Three gravitating masses, 1, 3 and 12

In the 3D continuum (ħ = 1), three particles with masses 1, 3 and 12 have
H = p₁²/2 + p₂²/6 + p₃²/24 − 3/r₁₂ − 12/r₁₃ − 36/r₂₃.
E is the bottom of the spectrum at zero total momentum.

Final and intermediate bounds are rounded outwards (lower ones down, upper ones up), with their coefficients rounded in the safe direction and the minima after the result to the nearest. Gaps come from the printed bounds.

1. Pairs. If the momentum k is conjugate to a separation r, then ak² − g/r is a hydrogen atom, so at least −g²/(4a). A sum of such terms is at least the sum of their minima. If each particle splits its kinetic energy equally among its pairs, they get a = 1/3, 13/48, 5/48, and E ≥ −(9/(1/3) + 144/(13/48) + 1296/(5/48))/4 ≥ −3251.

2. Pairs at zero total momentum. Each of these momenta is conjugate to its pair's separation, and is squared using p₁ + p₂ + p₃ = 0:
k₁₂ = 0.98p₁ − p₂/50, k₁₂² = 0.98p₁² + p₂²/50 − 0.0196p₃²
k₁₃ = p₁, k₁₃² = p₁²
k₂₃ = 0.79p₂ − 0.21p₃, k₂₃² = −0.1659p₁² + 0.79p₂² + 0.21p₃²
The kinetic energy is at least 0.107k₁₂² + 0.429k₁₃² + 0.208k₂₃², term by term:
p₁²: 0.98·0.107 + 0.429 − 0.1659·0.208 ≤ 1/2
p₂²: 0.02·0.107 + 0.79·0.208 ≤ 1/6
p₃²: −0.0196·0.107 + 0.21·0.208 ≤ 1/24
So E ≥ −(9/0.107 + 144/0.429 + 1296/0.208)/4 ≥ −1663.

3. Local energy. The positive ψ = exp(−9r₁₂/4 − 144r₁₃/13 − 86.4r₂₃) cancels every 1/r, and by Barta's inequality E is at least the least value of
Hψ/ψ = −27/8 − 864/13 − 1555.2 − (324/13)·cos θ₁ − 64.8·cos θ₂ − (5184/65)·cos θ₃,
where θᵢ is the triangle's angle at i. With unit vectors eᵢ along the opposite sides, taken round the triangle, Σ wᵢ cos θᵢ = w₁w₂w₃(Σ 1/wᵢ² − |Σ eᵢ/wᵢ|²)/2. Here that vector's length is at least 13/324 − 65/5184 − 5/324 ≥ 0, so the cosine terms are largest on a line with particle 1 in the middle, where they give 5184/65 + 64.8 − 324/13 = 7776/65. So E ≥ −1745.

4. A trial state. Any state's mean energy bounds E from above. Put r₁₂ = x + y, r₁₃ = x + z, r₂₃ = y + z, with volume r₁₂r₁₃r₂₃ dx dy dz. For the weight exp(−αx − βy − γz), let Π = αβγ. In units of 1/Π³, the overlap (the integral of 1) is 2(α + β + γ)(αβ + αγ + βγ) − 4Π, and the integral of 1/r₁₂ is 2α²β² + (α + β + γ)Π. By parts, ψ = e^(−F) has ⟨p²⟩ = ⟨∇²F⟩/2. Take ψ = exp(−r₁₂/2 − r₁₃ − 9r₂₃).
ψ² has (α, β, γ) = (3, 19, 20), Π = 1140 and overlap 2·42·497 − 4·1140 = 37188. 1/r₁₂ gives 2·57² + 47880 = 54378, 1/r₁₃ gives 2·60² + 47880 = 55080 and 1/r₂₃ gives 2·380² + 47880 = 336680.
Then p₁² gives (1/2)·54378 + 55080 = 82269, p₂² gives (1/2)·54378 + 9·336680 = 3057309 and p₃² gives 55080 + 9·336680 = 3085200. The kinetic energy is (1/2)·82269 + (1/6)·3057309 + (1/24)·3085200 = 679236 and the net attraction is 3·54378 + 12·55080 + 36·336680 = 12944574.
Multiplying the exponents by λ gives ⟨H⟩ ≤ 18.265λ² − 348.08λ. At λ ≈ 9.529, E ≤ −348.08²/(4·18.265) ≤ −1658.

Result: −1663 ≤ E ≤ −1658. Relative to the trial state's total binding, 1658, the gaps are 96.1% (equal shares), 0.30% (tuned shares) and 5.2% (local energy). A large basis gives −1659 (uncertified), 4 above the lower bound and 1 below the upper.

In the trial state at λ = 9.529, ⟨p₁²⟩ ≈ 200.88, ⟨p₂²⟩ ≈ 7465.0 and ⟨p₃²⟩ ≈ 7533.1. The pair terms of step 2 then average:
12: 0.107·198.51 − 3·13.934 ≈ −21, against the minimum −21
13: 0.429·200.88 − 12·14.114 ≈ −83, against the minimum −84
23: 0.208·7446.0 − 36·86.270 ≈ −1557, against the minimum −1558

Second case. Three particles with masses 1, 3 and 12 have
H = p₁²/2 + p₂²/6 + p₃²/24 − 1/r₁₂ − 1/r₁₃ − 1/r₂₃.

1. Pairs. If each particle splits its kinetic energy equally among its pairs, they get a = 1/3, 13/48, 5/48, and E ≥ −(1/(1/3) + 1/(13/48) + 1/(5/48))/4 = −1059/260 ≥ −4.074.

2. Pairs at zero total momentum.
k₁₂ = 0.8p₁ − p₂/5, k₁₂² = 0.8p₁² + p₂²/5 − 0.16p₃²
k₁₃ = 0.9p₁ − p₃/10, k₁₃² = 0.9p₁² − 0.09p₂² + p₃²/10
k₂₃ = 2p₂/3 − p₃/3, k₂₃² = −2p₁²/9 + 2p₂²/3 + p₃²/3
The kinetic energy is at least 0.331k₁₂² + 0.306k₁₃² + 0.192k₂₃², term by term:
p₁²: 0.8·0.331 + 0.9·0.306 − (2/9)·0.192 ≤ 1/2
p₂²: 0.2·0.331 − 0.09·0.306 + (2/3)·0.192 ≤ 1/6
p₃²: −0.16·0.331 + 0.1·0.306 + (1/3)·0.192 ≤ 1/24
So E ≥ −(1/0.331 + 1/0.306 + 1/0.192)/4 ≥ −2.875.

3. Local energy. The positive ψ = exp(−3r₁₂/4 − 12r₁₃/13 − 2.4r₂₃) cancels every 1/r, and by Barta's inequality E is at least the least value of
Hψ/ψ = −3/8 − 6/13 − 1.2 − (9/13)·cos θ₁ − 0.6·cos θ₂ − (12/65)·cos θ₃,
where θᵢ is the triangle's angle at i. With unit vectors eᵢ along the opposite sides, taken round the triangle, Σ wᵢ cos θᵢ = w₁w₂w₃(Σ 1/wᵢ² − |Σ eᵢ/wᵢ|²)/2. Here that vector's length is at least 65/12 − 13/9 − 5/3 ≥ 0, so the cosine terms are largest on a line with particle 3 in the middle, where they give 9/13 + 0.6 − 12/65 = 72/65. So E ≥ −3.145.

4. A trial state. Take ψ = exp(−r₁₂ − 2r₁₃ − 9r₂₃/2).
ψ² has (α, β, γ) = (6, 11, 13), Π = 858 and overlap 2·30·287 − 4·858 = 13788. 1/r₁₂ gives 2·66² + 25740 = 34452, 1/r₁₃ gives 2·78² + 25740 = 37908 and 1/r₂₃ gives 2·143² + 25740 = 66638.
Then p₁² gives 34452 + 2·37908 = 110268, p₂² gives 34452 + (9/2)·66638 = 334323 and p₃² gives 2·37908 + (9/2)·66638 = 375687. The kinetic energy is (1/2)·110268 + (1/6)·334323 + (1/24)·375687 = 1012065/8 and the net attraction is 34452 + 37908 + 66638 = 138998.
Multiplying the exponents by λ gives ⟨H⟩ ≤ 9.1753λ² − 10.081λ. At λ ≈ 0.5494, E ≤ −10.081²/(4·9.1753) ≤ −2.769.

Result: −2.875 ≤ E ≤ −2.769. Relative to the trial state's total binding, 2.769, the gaps are 47.1% (equal shares), 3.8% (tuned shares) and 13.6% (local energy). A large basis gives −2.774 (uncertified).

Since ⟨k²⟩ ≥ ⟨1/r⟩², step 2 also shows that the true ground state has Σ a(⟨1/r⟩ − g/(2a))² ≤ 2.875 − 2.769 = 0.106. Hence
⟨1/r₁₂⟩ lies within √(0.106/0.331) of 1/(2·0.331), so between 0.94 and 2.08; the trial state has 1.37.
⟨1/r₁₃⟩ lies within √(0.106/0.306) of 1/(2·0.306), so between 1.04 and 2.23; the trial state has 1.51.
⟨1/r₂₃⟩ lies within √(0.106/0.192) of 1/(2·0.192), so between 1.86 and 3.35; the trial state has 2.66.

Third case. Three particles with masses 1, 3 and 12 have
H = p₁²/2 + p₂²/6 + p₃²/24 − 1/r₁₂ − 1/r₁₃ − 6/r₂₃.

1. Pairs. If each particle splits its kinetic energy equally among its pairs, they get a = 1/3, 13/48, 5/48, and E ≥ −(1/(1/3) + 1/(13/48) + 36/(5/48))/4 = −22899/260 ≥ −88.08.

2. Pairs at zero total momentum.
k₁₂ = p₁, k₁₂² = p₁²
k₁₃ = 1.01p₁ + p₃/100, k₁₃² = 1.01p₁² + 0.0101p₂² − p₃²/100
k₂₃ = 0.787p₂ − 0.213p₃, k₂₃² = −0.167631p₁² + 0.787p₂² + 0.213p₃²
The kinetic energy is at least 0.263k₁₂² + 0.269k₁₃² + 0.208k₂₃², term by term:
p₁²: 0.263 + 1.01·0.269 − 0.167631·0.208 ≤ 1/2
p₂²: 0.0101·0.269 + 0.787·0.208 ≤ 1/6
p₃²: −0.01·0.269 + 0.213·0.208 ≤ 1/24
So E ≥ −(1/0.263 + 1/0.269 + 36/0.208)/4 ≥ −45.15.

3. Local energy. The positive ψ = exp(−3r₁₂/4 − 12r₁₃/13 − 14.4r₂₃) cancels every 1/r, and by Barta's inequality E is at least the least value of
Hψ/ψ = −3/8 − 6/13 − 43.2 − (9/13)·cos θ₁ − 3.6·cos θ₂ − (72/65)·cos θ₃,
where θᵢ is the triangle's angle at i. With unit vectors eᵢ along the opposite sides, taken round the triangle, Σ wᵢ cos θᵢ = w₁w₂w₃(Σ 1/wᵢ² − |Σ eᵢ/wᵢ|²)/2. Here that vector's length is at least 13/9 − 5/18 − 65/72 ≥ 0, so the cosine terms are largest on a line with particle 1 in the middle, where they give 3.6 + 72/65 − 9/13 = 261/65. So E ≥ −48.06.

4. A trial state. Take ψ = exp(−r₁₃/2 − 4r₂₃).
ψ² has (α, β, γ) = (1, 8, 9), Π = 72 and overlap 2·18·89 − 4·72 = 2916. 1/r₁₂ gives 2·8² + 1296 = 1424, 1/r₁₃ gives 2·9² + 1296 = 1458 and 1/r₂₃ gives 2·72² + 1296 = 11664.
Then p₁² gives (1/2)·1458 = 729, p₂² gives 4·11664 = 46656 and p₃² gives (1/2)·1458 + 4·11664 = 47385. The kinetic energy is (1/2)·729 + (1/6)·46656 + (1/24)·47385 = 80919/8 and the net attraction is 1424 + 1458 + 6·11664 = 72866.
Multiplying the exponents by λ gives ⟨H⟩ ≤ 3.4688λ² − 24.988λ. At λ ≈ 3.602, E ≤ −24.988²/(4·3.4688) ≤ −45.00.

Result: −45.15 ≤ E ≤ −45.00. Relative to the trial state's total binding, 45.00, the gaps are 95.7% (equal shares), 0.33% (tuned shares) and 6.8% (local energy). A large basis gives −45.05 (uncertified).

Since ⟨k²⟩ ≥ ⟨1/r⟩², step 2 also shows that the true ground state has Σ a(⟨1/r⟩ − g/(2a))² ≤ 45.15 − 45.00 = 0.15. Hence
⟨1/r₁₂⟩ lies within √(0.15/0.263) of 1/(2·0.263), so between 1.14 and 2.66; the trial state has 1.76.
⟨1/r₁₃⟩ lies within √(0.15/0.269) of 1/(2·0.269), so between 1.11 and 2.61; the trial state has 1.80.
⟨1/r₂₃⟩ lies within √(0.15/0.208) of 6/(2·0.208), so between 13.5 and 15.3; the trial state has 14.4.